Adsorbed layer on the square lattice, with a hard core, V₂, V₃ and V₅

The infinite square lattice consists of the integer points (x, y), with metric R² = x² + y². Each site has an occupation n = 0 or 1, and H = Σ V nᵢnⱼ, counting each pair once, with couplings labelled by symmetry class. No two particles may form a pair of class 1. The particles model adatoms on the hollow sites of an fcc(100) face, ignoring any lower symmetry of the substrate.

class | R² | example | pairs per site
1 | 1 | (0,0) to (1,0) | 2
2 | 2 | (0,0) to (1,1) | 2
3 | 4 | (0,0) to (2,0) | 2
5 | 8 | (0,0) to (2,2) | 2

Bound the least energy per site E₀ at each coverage θ from 0 to close packing, for (V₂, V₃, V₅) = (3, 3, 1), (3, 1, 1), (8, 3, 1) and (6, 3, 4).

With spatial averages θ = ⟨n⟩ and P = ⟨nᵢnⱼ⟩, the energy per site is E = 2V₂P₂ + 2V₃P₃ + 2V₅P₅. An inequality that holds in every state of a small cluster can be averaged over all the cluster's symmetry images. That makes it a linear constraint on these moments in any configuration, periodic or not. Below, a, b, c, … are the values on a cluster's sites, in order, and brackets give the classes of their pairs. Coexisting domains of two structures attain the chord between their points (θ, E). Kanamori's method proves a chord to be E₀ by writing E minus the chord as a sum of nonnegative terms.

For (3, 3, 1), E = 6P₂ + 6P₃ + 2P₅. A search of periodic cells suggests these structures, with moments (θ, P₂, P₃, P₅):
I: the empty lattice; (0, 0, 0, 0); E = 0
II: particles only where 2x − y ≡ 0 mod 5 (5-site √5×√5 cell); (1/5, 0, 0, 0); E = 0
III: particles only where 2x − y ≡ 0, 3 mod 8 (8-site cell); (1/4, 1/16, 0, 0); E = 3/8
IV: particles only where x − y ≡ 0 mod 3 (3-site cell); (1/3, 1/6, 0, 1/6); E = 4/3
V: particles only where x − y ≡ 0, 2 mod 5 (5-site cell); (2/5, 3/10, 1/5, 1/5); E = 17/5
VI: particles only where x + y ≡ 0 mod 2 (2-site √2×√2 cell); (1/2, 1/2, 1/2, 1/2); E = 7

Chord I–II is exact, as E = 6P₂ + 6P₃ + 2P₅ ≥ 0.
On the centred square a (0,−1), b (−1,0), c (0,0), d (1,0), e (0,1) [ac, bc, cd, ce excluded; ab, ad, be, de in class 2; ae, bd in 3], the integer N = a+b+c+d+e has ⟨N⟩ = 5θ and ⟨N²⟩ = 5θ + 8P₂ + 4P₃, so (N−1)(N−2) ≥ 0 gives L₁ = 1 − 5θ + 4P₂ + 2P₃ ≥ 0.
Chord II–III is exact, as E − ((15/2)θ − 3/2) = (3/2)L₁ + 3P₃ + 2P₅ ≥ 0.
On the 6-site cluster a (0,0), b (2,0), c (0,1), d (2,1), e (0,2), f (2,2), add these lines, whose means follow the arrows:
  −(a + b + e + f) → −4θ
  ab + ae + bf + ef − cd → 3P₃
  af + be → 2P₅
Over 25 allowed states the least sum is −1, so L₂ = 1 − 4θ + 3P₃ + 2P₅ ≥ 0.
Chord III–IV is exact, as E − ((23/2)θ − 5/2) = (3/2)L₁ + L₂ ≥ 0.
On (0,0), (2,0), (1,1) [ac, bc in 2; ab in 3], (a+b−c)(a+b−c−1) ≥ 0 gives L₃ = θ − 2P₂ + P₃ ≥ 0.
On the square a (0,0), b (1,0), c (0,1), d (1,1) [ab, ac, bd, cd excluded; ad, bc in 2], N = a+b+c+d has ⟨N⟩ = 4θ and ⟨N²⟩ = 4θ + 4P₂, so (N−1)(N−2) ≥ 0 gives L₄ = 1 − 4θ + 2P₂ ≥ 0.
On the centred square a (0,0), b (2,0), c (1,1), d (0,2), e (2,2) [ac, bc, cd, ce in 2; ab, ad, be, de in 3; ae, bd in 5], N = a+b−2c+d+e has ⟨N⟩ = 2θ and ⟨N²⟩ = 8θ − 16P₂ + 8P₃ + 4P₅, so N(N−1) ≥ 0 gives L₅ = 3θ − 8P₂ + 4P₃ + 2P₅ ≥ 0.
Chord IV–V is exact, as E − (31θ − 9) = 2L₃ + 9L₄ + L₅ ≥ 0.
On (0,0), (1,1), (2,2) [ab, bc in 2; ac in 5], (a−b+c)(a−b+c−1) ≥ 0 gives L₆ = θ − 2P₂ + P₅ ≥ 0.
Chord V–VI is exact, as E − (36θ − 11) = 6L₃ + 11L₄ + 2L₆ ≥ 0.
On (0,0), (2,0) [in class 3], L₇ = ⟨b(1−a)⟩ = θ − P₃ ≥ 0.
Also 1/2 − θ = (1/2)L₃ + (1/2)L₄ + (1/2)L₇, so VI is close-packed.

So at chemical potential μ the ground state has θ = 1/5 for 0 < μ < 15/2, θ = 1/4 for 15/2 < μ < 23/2, θ = 1/3 for 23/2 < μ < 31 and θ = 2/5 for 31 < μ < 36. A linear program at fixed θ also bounds E₀, starting from the range that the one-site moment leaves each term alone (Fréchet's inequalities). The table gives its bound at the θ of II, III, IV, V and VI as larger clusters are admitted, and the worst gap there, relative to |E| = 7 of VI.

θ | 1/5 | 1/4 | 1/3 | 2/5 | 1/2 | gap
each term alone (Fréchet) | 0 | 0 | 0 | 0 | 0 | 100%
plus L on ≤ 3 sites | 0 | 0 | 0 | 0 | 0 | 100%
plus L on ≤ 4 sites | 0 | 0 | 1 | 17/5 | 7 | 5.4%
plus L on ≤ 5 sites | 0 | 3/8 | 4/3 | 17/5 | 7 | 0
plus L on ≤ 6 sites | 0 | 3/8 | 4/3 | 17/5 | 7 | 0

For (3, 1, 1), E = 6P₂ + 2P₃ + 2P₅. The candidates are:
I: θ = 0, E = 0
II: θ = 1/5, E = 0
VII: particles only where 2x + y ≡ 0 mod 4 (4-site cell); (1/4, 0, 1/8, 0); E = 1/4
VIII: particles only where 2x − y ≡ 0, 3 mod 7 (7-site cell); (2/7, 1/14, 1/14, 0); E = 4/7
IX: particles only where 3x + 2y ≡ 0, 1, 5, 6 mod 12 (12-site cell); (1/3, 1/6, 1/8, 0); E = 5/4
V: θ = 2/5, E = 13/5
VI: θ = 1/2, E = 5

Chord I–II is exact, as E = 6P₂ + 2P₃ + 2P₅ ≥ 0.
Chord II–VII is exact, as E − (5θ − 1) = L₁ + 2P₂ + 2P₅ ≥ 0.
Chord VII–VIII is exact, as E − (9θ − 2) = L₁ + L₄ + 2P₅ ≥ 0.
On a (0,0), b (1,0), c (2,0), d (0,1), e (1,1), f (2,1), g (0,2), k (1,2), l (2,2), add:
  −(b + d + e + f + k) − 3(a + c + g + l) → −17θ
  bd + bf + dk + fk → 4P₂
  3(ac + ag + cl + gl) − 2(bk + df) → 8P₃
  3(al + cg) → 6P₅
Over 63 allowed states the least sum is −4, so L₈ = 4 − 17θ + 4P₂ + 8P₃ + 6P₅ ≥ 0.
Chord VIII–IX is exact, as E − ((57/4)θ − 7/2) = (5/2)L₄ + (1/4)L₈ + (1/2)P₅ ≥ 0.
On the sites of L₈, add:
  5e − (b + d + f + k) − 3(a + c + g + l) → −11θ
  bd + bf + dk + fk − 3(ae + ce + eg + el) → −8P₂
  3(ac + ag + cl + gl) − 2(bk + df) → 8P₃
  3(al + cg) → 6P₅
Over 63 allowed states the least sum is −4, so L₉ = 4 − 11θ − 8P₂ + 8P₃ + 6P₅ ≥ 0.
Chord IX–V is exact, as E − ((81/4)θ − 11/2) = (9/2)L₄ + (1/2)L₆ + (1/4)L₉ ≥ 0.
Chord V–VI is exact, as E − (24θ − 7) = 2L₃ + 7L₄ + 2L₆ ≥ 0.
So θ = 1/5 for 0 < μ < 5, θ = 1/4 for 5 < μ < 9, θ = 2/7 for 9 < μ < 57/4, θ = 1/3 for 57/4 < μ < 81/4 and θ = 2/5 for 81/4 < μ < 24. At θ = 1/2 the linear program's bound, with Fréchet's inequalities always kept, drops from 5 to 19/4 without L₃, 7/4 without L₄ and 9/2 without L₆. No other single L matters there.

For (8, 3, 1), E = 16P₂ + 6P₃ + 2P₅. The candidates are:
I: θ = 0, E = 0
II: θ = 1/5, E = 0
VII: θ = 1/4, E = 3/4
VIII: θ = 2/7, E = 11/7
IV: θ = 1/3, E = 3
V: θ = 2/5, E = 32/5
VI: θ = 1/2, E = 12

Chord I–II is exact, as E = 16P₂ + 6P₃ + 2P₅ ≥ 0.
Chord II–VII is exact, as E − (15θ − 3) = 3L₁ + 4P₂ + 2P₅ ≥ 0.
Chord VII–VIII is exact, as E − (23θ − 5) = 3L₁ + 2L₄ + 2P₅ ≥ 0.
Chord VIII–IV is exact, as E − (30θ − 7) = (5/3)L₁ + 4L₄ + (1/3)L₈ ≥ 0.
Chord IV–V is exact, as E − (51θ − 14) = (10/3)L₃ + (38/3)L₄ + (1/3)L₉ ≥ 0.
Chord V–VI is exact, as E − (56θ − 16) = 6L₃ + 16L₄ + 2L₆ ≥ 0.
So θ = 1/5 for 0 < μ < 15, θ = 1/4 for 15 < μ < 23, θ = 2/7 for 23 < μ < 30, θ = 1/3 for 30 < μ < 51 and θ = 2/5 for 51 < μ < 56. At θ = 1/2 the linear program's bound drops from 12 to 45/4 without L₃, 5 without L₄ and 23/2 without L₆. No other single L matters there.

For (6, 3, 4), E = 12P₂ + 6P₃ + 8P₅. The candidates are:
I: θ = 0, E = 0
II: θ = 1/5, E = 0
VIII: θ = 2/7, E = 9/7
IX: θ = 1/3, E = 11/4
V: θ = 2/5, E = 32/5
VI: θ = 1/2, E = 13

Chord I–II is exact, as E = 12P₂ + 6P₃ + 8P₅ ≥ 0.
Chord II–VIII is exact, as E − (15θ − 3) = 3L₁ + 8P₅ ≥ 0.
Chord VIII–IX is exact, as E − ((123/4)θ − 15/2) = (9/2)L₄ + (3/4)L₈ + (7/2)P₅ ≥ 0.
Chord IX–V is exact, as E − ((219/4)θ − 31/2) = (25/2)L₄ + (7/2)L₆ + (3/4)L₉ ≥ 0.
Chord V–VI is exact, as E − (66θ − 20) = 6L₃ + 20L₄ + 8L₆ ≥ 0.
So θ = 1/5 for 0 < μ < 15, θ = 2/7 for 15 < μ < 123/4, θ = 1/3 for 123/4 < μ < 219/4 and θ = 2/5 for 219/4 < μ < 66. At θ = 1/2 the linear program's bound drops from 13 to 49/4 without L₃, 9/2 without L₄ and 11 without L₆. No other single L matters there.

The searches whose results were kept took 0.4 s, with candidate clusters and inequalities already listed.